Choosing N-representability conditions beyond P, Q and G: one C≡C bond of fluoroacetylene with its C2–F bond stretched to 1.80 Å

Fluoroacetylene (C₂HF, SMILES C#CF, with its heavy atoms numbered from the left), with its C2–F bond stretched from 1.28 to 1.80 Å. It lies along z. Bond lengths in Å: C1–C2 1.19. We keep 6 electrons in 6 localized RHF/cc-pVDZ orbitals, and freeze the other 16. Filled in the mean field: 1 = σ(C1–C2), 2 = πx(C1–C2), 3 = πy(C1–C2). Empty: 4 = πx*(C1–C2), 5 = πy*(C1–C2), 6 = σ*(C1–C2).

H = Σ h_pq E_pq + ½ Σ (pq|rs)(E_pq E_rs − δ_qr E_ps), where E_pq = a_p†a_q + b_p†b_q, and a and b annihilate up and down electrons. Our bounds are for this finite model, defined by these rounded integrals, with h_pq = h_qp, (pq|rs) = (qp|rs) = (rs|pq) and all others zero. All energies are in millihartree.
h11 = −3863, h22 = −2859, h33 = −2859, h44 = −2513, h55 = −2513, h66 = −2246, h16 = 8, h24 = 33, h35 = 33
(11|11) = 745, (11|22) = 552, (11|33) = 552, (11|44) = 534, (11|55) = 534, (11|66) = 712, (22|22) = 493, (22|33) = 453, (22|44) = 491, (22|55) = 456, (22|66) = 550, (33|33) = 493, (33|44) = 456, (33|55) = 491, (33|66) = 550, (44|44) = 518, (44|55) = 477, (44|66) = 557, (55|55) = 518, (55|66) = 557, (66|66) = 730
(12|12) = 89, (13|13) = 89, (14|14) = 33, (15|15) = 33, (16|16) = 130, (23|23) = 20, (24|24) = 137, (25|25) = 14, (26|26) = 37, (34|34) = 14, (35|35) = 137, (36|36) = 37, (45|45) = 20, (46|46) = 52, (56|56) = 52
(11|16) = −4, (11|24) = −12, (11|35) = −12, (22|16) = −3, (22|24) = −6, (22|35) = −5, (33|16) = −3, (33|24) = −5, (33|35) = −6, (44|24) = −1, (44|35) = −1, (55|24) = −1, (55|35) = −1, (66|16) = 11, (66|24) = 1, (66|35) = 1
(12|14) = −6, (12|26) = −3, (12|46) = 62, (13|15) = −6, (13|36) = −3, (13|56) = 62, (14|26) = 33, (14|46) = −3, (15|36) = 33, (15|56) = −3, (16|24) = 103, (16|35) = 103, (23|45) = 18, (24|35) = 110, (25|34) = 14, (26|46) = −1, (36|56) = −1

How cheaply can we bound the energy E of the lowest singlet to within 0.15? The variational 2-RDM (two-electron reduced density matrix) lower bound, or bootstrap, is a semidefinite program. Its unknowns are the one- and two-body moments (expectation values), and it minimizes ⟨H⟩ under conditions that the true state meets. The moments that it finds, the minimizer, need not be those of any state. They can be taken real, and averaged over spin rotations and the changes of orbitals' signs that leave H unchanged. We start with the sum rules ⟨N⟩ = 6, ⟨E_pq N⟩ = 6⟨E_pq⟩ and ⟨S²⟩ = 0, and with ⟨O†O⟩ ≥ 0 for every O that removes two electrons (the P condition), adds two (Q) or moves one (G). At each step we try further conditions, going on to larger ones, up to a limit, if none gains much. We shortlist them by their results, and from that list keep the cheapest that meets the target, or else the cheapest that gains at least three quarters as much as the best.

For orbital 1, say, α1 = a1†a1, β1 = b1†b1, α1′ = 1 − α1, n1 = E11, m1 = 2 − n1, S1 is its spin, and z1, s1 and d1 project on zero, single and double occupation. A configuration lists the number of electrons in each orbital. The upper bound comes from a trial state, here the lowest singlet eigenvector, at −11693.645. Its main configurations, with their weights rounded down, are 222000 93.5%, 211110 2.0%, 202200 1.6%, 220020 1.6%, 112101 0.39%, 121011 0.39%. Numbers are computed in floating point unless they are called proved. Proved bounds are rounded outwards. Unproved energies and gains can be off by 1 in their last digit, as we round them so that they add up. Working uses the printed numbers, an expectation value given without working uses the unrounded moments, and a 0 may be a small number rounded.

Step 1. P, Q and G give −11697.857, which leaves a gap of 4.212. We show a few of the moments, rounded, in units of 10⁻⁴. We mostly pick ones that differ a lot from the trial state's, or that a test below depends on.
moment | meaning | trial state | minimizer
m1n6 | holes in σ(C1–C2) times electrons in σ*(C1–C2) | 139 | 190
n4n6 | electrons in πx*(C1–C2) times electrons in σ*(C1–C2) | 53 | 122
S2·S3 | spin correlation of πx(C1–C2) and πy(C1–C2) | −79 | −124
S4·S5 | spin correlation of πx*(C1–C2) and πy*(C1–C2) | −79 | −128
E64² | a pair from πx*(C1–C2) to σ*(C1–C2) | 47 | 79
E41E62 | electrons from σ(C1–C2) to πx*(C1–C2) and from πx(C1–C2) to σ*(C1–C2) | −91 | −253
E42E53 | electrons from πx(C1–C2) to πx*(C1–C2) and from πy(C1–C2) to πy*(C1–C2) | −2650 | −2952
Against the trial state, the minimizer changes the terms of H that move no electrons by +6.54. Among the others, it saves most on moving two electrons from πx(C1–C2) and πy(C1–C2) to πx*(C1–C2) and πy*(C1–C2) (−6.70).

Erdahl's T1 condition is ⟨O†O + OO†⟩ ≥ 0 for any sum O of products of three annihilators. The three-body terms cancel. T2 is like T1, but for products of a creator followed by two annihilators. The negative eigenvalues of the whole T1 matrix, over spin orbitals, add up to −625 in those units, with most weight on products of the orbitals 126 (12%), 136 (12%), 236 (10%) and 245 (7%). Those of T2 add up to −2952, led by 6†45 (6%), 4†36 (4%), 5†26 (4%) and 4†16 (4%).

To find the numbered tests, we scan thousands of simple inequalities at the minimizer, and pick a few that it breaks, favouring short ones with a large estimated gain. For contrast, we sometimes add one that it meets.

(1) This tests the amplitude for moving a pair from πx*(C1–C2) to σ*(C1–C2) with the T1 operators u = a1a6b6, v = a1a4b4 and w = a1a5b5, writing (u,v) for ⟨u†v + vu†⟩.
(u,u) = ⟨α1α6β6 + α1′α6′β6′⟩ = ⟨½ m1 + d6 − ½ m1n6⟩ = ½(132) + 26 − ½(190) = −3, which is already impossible
(v,v) = ⟨α1α4β4 + α1′α4′β4′⟩ = ⟨½ m1 + d4 − ½ m1n4⟩ = ½(132) + 178 − ½(91) = 198.5
(w,w) = ⟨α1α5β5 + α1′α5′β5′⟩ = ⟨½ m1 + d5 − ½ m1n5⟩ = ½(132) + 178 − ½(91) = 198.5
(u,v) = ⟨a6†b6†b4a4⟩ = ⟨½ E64²⟩ = ½(79) = 39.5
(u,w) = ⟨a6†b6†b5a5⟩ = ⟨½ E65²⟩ = ½(79) = 39.5
(v,w) = ⟨a5†b5†b4a4⟩ = ⟨½ E54²⟩ = ½(30) = 15
For O = 8u − v − w, (O,O) = 64(−3) + 198.5 + 198.5 − 16(39.5) − 16(39.5) + 2(15) = −1029, which is impossible. The trial state gives 168.

T2′ extends T2 by letting each of its two squares add its own single annihilators, on any of the same orbitals, to O. Braces limit O to some orbitals. Three sets in braces give the orbitals for each of O's three factors. Doublet or quartet limits O to that spin. We can ask that a few orbitals have a positive reduced density matrix, with only the electron numbers and spins that the other orbitals can complete. Its higher moments are new unknowns, shared with any other condition on those orbitals.
A condition's cost is its number of Lagrange multipliers: one for an equation or inequality, and r(r + 1)/2 for each spin block with r rows, which makes 2034 for P, Q and G. Its least eigenvalue is that of its matrix at the current minimizer, in the moments' units, with a row for each distinct product of operators. Its gain is the rise in the bound when we add it and solve again. A density matrix has a row for each allowed state. Higher moments are chosen to make the least eigenvalue as large as possible, even where kept conditions share them.
To search for good orbitals for a type of condition, we estimate the gains of many choices, solve with up to three of the most promising, and list the best. Other candidates may just take the orbitals of a numbered test. In all we solve with 14 conditions, and list 7.
condition | cost | least eigenvalue | gain
(1) alone | 1 | – | 0.213
T1 on {1,3,6} | 37 | −12 | 0.171
density matrix of {1,4,6} | 105 | −1.4 | 0.261
T2′ on {5,6}†{1}{5,6} | 115 | −12 | 0.022
quartet T2 on {1,5,6}†{1,4,6}{2,4,6} | 171 | −11 | 0.090
T1 on {1,4,5,6} | 220 | −17 | 0.280
doublet T1 on {2,6}{3,6}{1,4,5} | 231 | −18 | 0.741
We keep doublet T1 on {2,6}{3,6}{1,4,5}, and the gap falls to 3.471.

Step 2. The unit is now 10⁻⁵.
moment | meaning | trial state | minimizer
d6 | σ*(C1–C2) doubly occupied | 168 | 364
m2m3 | holes in πx(C1–C2) times holes in πy(C1–C2) | 2641 | 3603
m3n5 | holes in πy(C1–C2) times electrons in πy*(C1–C2) | 9537 | 10484
S4·S6 | spin correlation of πx*(C1–C2) and σ*(C1–C2) | −241 | −225
E42E53 | electrons from πx(C1–C2) to πx*(C1–C2) and from πy(C1–C2) to πy*(C1–C2) | −26502 | −29617
With K = n4 + n5 + n6 electrons excited, ⟨K(K − 1)⟩/⟨K⟩ would be 1 for double excitations alone. It is 1.12 in the trial state and 1.34 in the minimizer, whose excitations come in larger bunches.

The negative eigenvalues of T1 add up to −5997, led by 224 (10%), 335 (10%), 146 (9%) and 156 (9%). Those of T2 add up to −28948, led by 2†35 (5%), 3†24 (5%), 4†35 (4%) and 5†24 (4%).

(2) The spin of σ*(C1–C2) can't pair fully with σ(C1–C2), πx*(C1–C2) and πy*(C1–C2) at once. They have spin j ≤ 3/2, and its product with a spin ½ is at least −(j + 1)/2. So S6·(S1 + S4 + S5) ≥ −(5/4) s6.
⟨(5/4) s6 + S1·S6 + S4·S6 + S5·S6⟩ = (5/4)(566) + (−322) + (−225) + (−225) = −64.5, which is impossible. The trial state gives 223. Mixing in 64.5/287.5 ≈ 22% of the trial state would repair it, so alone it can close at most that much of the gap.

(3) This tests the amplitude for moving two electrons from πx(C1–C2) and πx*(C1–C2) to πy(C1–C2) and πy*(C1–C2) with the T1 operators u = a3b3a5, v = a2a3b4 and w = a2b3a4.
(u,u) = ⟨α3β3α5 + α3′β3′α5′⟩ = ⟨½ n5 + z3 − ½ m3n5⟩ = −112, which is already impossible
(v,v) = ⟨α2α3β4 + α2′α3′β4′⟩ = ⟨½ n4 + ¼ m2m3 − ¼ m2n4 − ¼ m3n4 + ⅓ S2·S3 − ⅓ S2·S4 − ⅓ S3·S4⟩ = 696
(w,w) = ⟨α2β3α4 + α2′β3′α4′⟩ = ⟨½ n4 + ¼ m2m3 − ¼ m2n4 − ¼ m3n4 − ⅓ S2·S3 + ⅓ S2·S4 − ⅓ S3·S4⟩ = 373
(u,v) = ⟨a5†b3†b4a2⟩ = ⟨⅙ E32E54 + ⅓ E52E34⟩ = −416
(u,w) = ⟨a3†a5†a4a2⟩ = ⟨⅙ E32E54 − ⅙ E52E34⟩ = 18
(v,w) = ⟨−a3†b4†b3a4⟩ = ⟨⅔ S3·S4⟩ = 275
For O = 3u + v − w, (O,O) = 9(−112) + 696 + 373 + 6(−416) − 6(18) − 2(275) = −3093, which is impossible. The trial state gives 721.

(4) The spin of πy(C1–C2) can couple to σ*(C1–C2) only while that holds one electron, and S3·S6 is −¾ in a singlet and ¼ in a triplet. So S3·S6 ≤ ¼ s6.
⟨¼ s6 − S3·S6⟩ = ¼(566) − 174 = −32.5, which is impossible. The trial state gives 111. So alone it can close at most 32.5/143.5 ≈ 23% of the gap.

The Brillouin conditions are ⟨[H, E_pq]⟩ = 0, which holds in any eigenstate.
We solve with 36 conditions, and list 12. From a long list like this one we also drop some at random, but never the best of all.
condition | cost | least eigenvalue | gain
(4) alone | 1 | – | 0.013
(2) alone | 1 | – | 0.018
Brillouin conditions | 15 | – | 0.000
T1 on {3}{2,3}{4,5} | 24 | −320 | 0.240
T2′ on {3,4,5}†{4}{2,5} | 231 | −226 | 0.099
T2 on {2,3,4}†{2,3,5}{2,3,5} | 423 | −276 | 0.172
T2′ on {2,3,4} | 606 | −110 | 0.031
density matrix of {1,3,5,6} | 860 | −5.7 | 0.692
T1 on {1,2,3,5,6} | 875 | −233 | 0.413
T2 on {2,3,4,5}†{2,3}{2,3,4,5} | 1386 | −576 | 0.266
density matrices of {1,3,5,6} and {2,3,4,5} | 1720 | −16 | 0.924
all of T1 | 2695 | −439 | 0.957
We keep the density matrices of {1,3,5,6} and {2,3,4,5}, and the gap falls to 2.547.

Step 3. The unit is now 10⁻⁴.
moment | meaning | trial state | minimizer
m3 | holes in πy(C1–C2) | 607 | 650
n5 | electrons in πy*(C1–C2) | 607 | 648
m2n4 | holes in πx(C1–C2) times electrons in πx*(C1–C2) | 954 | 999
S2·S4 | spin correlation of πx(C1–C2) and πx*(C1–C2) | −138 | −155
E42E53 | electrons from πx(C1–C2) to πx*(C1–C2) and from πy(C1–C2) to πy*(C1–C2) | −2650 | −2897

The negative eigenvalues of T1 add up to −59, led by 156 (12%), 245 (11%), 234 (11%) and 136 (9%). Those of T2 add up to −354, led by 4†24 (7%), 5†35 (5%), 2†24 (4%) and 4†16 (3%).

(5) X = m2 − n4, or 2 less the electrons in πx(C1–C2) and πx*(C1–C2), takes integer values, so X² ≥ X.
⟨X⟩ = ⟨m2 − n4⟩ = 641 − 639 = 2
⟨X²⟩ = ⟨m2 + n4 + 2 z2 + 2 d4 − 2 m2n4⟩ = 641 + 639 + 2(185) + 2(184) − 2(999) = 20
⟨½X(X − 1)⟩ = ½(20) − ½(2) = 9, so it holds. The trial state gives 16.1.

(6) This tests the amplitude for moving two electrons from πx(C1–C2) and πx*(C1–C2) to σ(C1–C2) and σ*(C1–C2) with the T1 operators u = a1a3a6 and v = a2a3a4.
(u,u) = ⟨α1α3α6 + α1′α3′α6′⟩ = ⟨½ n6 + ¼ m1m3 − ¼ m1n6 − ¼ m3n6 + ⅓ S1·S3 + ⅓ S1·S6 + ⅓ S3·S6⟩ = ½(126) + ¼(50) − ¼(147) − ¼(62) + ⅓(−27) + ⅓(−37) + ⅓(12) ≈ 5.9
(v,v) = ⟨α2α3α4 + α2′α3′α4′⟩ = ⟨½ n4 + ¼ m2m3 − ¼ m2n4 − ¼ m3n4 + ⅓ S2·S3 + ⅓ S2·S4 + ⅓ S3·S4⟩ = ½(639) + ¼(262) − ¼(999) − ¼(267) + ⅓(−92) + ⅓(−155) + ⅓(55) = 4.5
(u,v) = ⟨a1†a6†a4a2⟩ = ⟨⅙ E12E64 − ⅙ E62E14⟩ = ⅙(−40) − ⅙(3) ≈ −7.2
For O = u + v, (O,O) = 5.9 + 4.5 + 2(−7.2) = −4, which is impossible. The trial state gives 1.5. So alone it can close at most 4/5.5 ≈ 73% of the gap.

We solve with 12 conditions, and list 9.
condition | cost | least eigenvalue | gain
(6) alone | 1 | – | 0.077
(6) with any coefficients | 3 | −2.2 | 0.078
Brillouin conditions | 15 | – | 0.000
density matrix of {1,2,4,6} | 860 | −0.22 | 0.681
doublet T1 | 2485 | −3.8 | 0.277
all of T1 | 2695 | −3.8 | 0.293
quartet T2 on {1,2,3,4,5}†{1,3,4,5,6}{2,3,4,5,6} | 2850 | −3.4 | 0.296
T2 on {1,4,5,6}†{2,4,5}{2,3,4,6} | 3906 | −4.3 | 0.175
T2 on {1,2,3,4,5,6}†{2,4}{1,2,3,4,5,6} | 8745 | −14 | 0.746
We keep the density matrix of {1,2,4,6}, and the gap falls to 1.866.

Step 4.
moment | meaning | trial state | minimizer
n4 | electrons in πx*(C1–C2) | 607 | 641
S2·S4 | spin correlation of πx(C1–C2) and πx*(C1–C2) | −138 | −153
S3·S5 | spin correlation of πy(C1–C2) and πy*(C1–C2) | −138 | −153
E42² | a pair from πx(C1–C2) to πx*(C1–C2) | −2573 | −2651
E42E53 | electrons from πx(C1–C2) to πx*(C1–C2) and from πy(C1–C2) to πy*(C1–C2) | −2650 | −2875
Against the trial state, the minimizer changes the terms of H that move no electrons by +3.65. Among the others, it saves most on moving two electrons from πx(C1–C2) and πy(C1–C2) to πx*(C1–C2) and πy*(C1–C2) (−4.56).

The negative eigenvalues of T2 add up to −206, led by 4†24 (10%), 5†35 (10%), 4†25 (4%) and 5†34 (4%).

We solve with 6 conditions, and list 5.
condition | cost | least eigenvalue | gain
Brillouin conditions | 15 | – | 0.000
density matrix of {2,3,4,6} | 860 | −0.10 | 0.447
T2 on {4,5,6}†{2,3,5}{2,3,4,6} | 2208 | −3.1 | 0.105
T2 on {1,2,3,4,5,6}†{2,4}{1,2,3,4,5,6} | 8745 | −12 | 0.583
T2′ on {1,2,3,4,5}†{1,2,3,5}{1,2,3,4,5} | 9790 | −6.0 | 0.173
We keep the density matrix of {2,3,4,6}, and the gap falls to 1.419.

Step 5.
moment | meaning | trial state | minimizer
m3 | holes in πy(C1–C2) | 607 | 631
S2·S4 | spin correlation of πx(C1–C2) and πx*(C1–C2) | −138 | −153
S3·S5 | spin correlation of πy(C1–C2) and πy*(C1–C2) | −138 | −150
E53² | a pair from πy(C1–C2) to πy*(C1–C2) | −2573 | −2636
E52E43 | electrons from πx(C1–C2) to πy*(C1–C2) and from πy(C1–C2) to πx*(C1–C2) | 349 | 534

The whole T1 matrix has hardly any negative part. The negative eigenvalues of T2 add up to −110, led by 5†35 (14%), 4†24 (13%), 5†34 (5%) and 4†25 (5%).

condition | cost | least eigenvalue | gain
Brillouin conditions | 15 | – | 0.000
all of T1 | 2695 | −0.23 | 0.002
T2′ on {2,4,5,6}†{1,2,3,5}{1,2,3,4,5} | 6706 | −12 | 0.638
We keep T2′ on {2,4,5,6}†{1,2,3,5}{1,2,3,4,5}, and the gap falls to 0.781.

Step 6.
moment | meaning | trial state | minimizer
m2 | holes in πx(C1–C2) | 607 | 623
m3 | holes in πy(C1–C2) | 607 | 625
n5 | electrons in πy*(C1–C2) | 607 | 626
E53² | a pair from πy(C1–C2) to πy*(C1–C2) | −2573 | −2608
E42E53 | electrons from πx(C1–C2) to πx*(C1–C2) and from πy(C1–C2) to πy*(C1–C2) | −2650 | −2713

The negative eigenvalues of T1 add up to −5, led by 335 (21%), 224 (17%), 244 (12%) and 355 (9%). Those of T2 add up to −15, led by 4†24 (9%), 3†35 (5%), 3†15 (4%) and 3†16 (4%).

condition | cost | least eigenvalue | gain
all of T1 | 2695 | −0.78 | 0.013
T2′ on {2,3,4,5}†{4,5,6}{1,2,3,4,5,6} | 8436 | −0.52 | 0.009
T2′ on {1,3,4,5,6} | 10455 | −0.04 | 0.000
T2 on {2,3,4,5,6}†{1,2,3,4,5,6}{1,2,3,4,5,6} | 19140 | −0.63 | 0.005
T2′ on {1,2,4,5,6}†{2,3,4,5,6}{1,2,3,4,5,6} | 20428 | −2.0 | 0.083
T2′ on {1,3,4,5,6}†{1,2,3,4,5,6}{1,2,3,4,5,6} | 21378 | −1.6 | 0.123
The last addition has raised the gain of all of T1 from 0.002 to 0.013. We keep T2′ on {1,3,4,5,6}†{1,2,3,4,5,6}{1,2,3,4,5,6}, and the gap falls to 0.658.

We stop here, as the conditions have grown too costly.

These six additions cost 31755, and fall short of the target. Leaving out each addition in turn would lose 0.000, 0.040, 0.031, 0.020, 0.000 and 0.123. For comparison, P, Q and G would leave 2.514 with all of T1 at a cost of 2695, or 0.639 with all of T2′ at a cost of 30201.

For the conditions that we kept, the Lagrange multipliers write H as a constant plus terms with nonnegative expectation values (a sum-of-squares certificate, too long to print). Rounding them and the trial state, checking in exact arithmetic and rounding the result outwards proves −11694.303 ≤ E ≤ −11693.644.
Evaluating the certificate in the trial state shows where the remaining gap is, rounded so as to add up: 0.002 in P, 0.006 in Q, 0.327 in G, 0.022 in the density matrices of {1,3,5,6} and {2,3,4,5}, 0.013 in the density matrix of {1,2,4,6}, 0.010 in the density matrix of {2,3,4,6}, 0.012 in T2′ on {2,4,5,6}†{1,2,3,5}{1,2,3,4,5} and 0.266 in T2′ on {1,3,4,5,6}†{1,2,3,4,5,6}{1,2,3,4,5,6}. The other condition has under 0.001.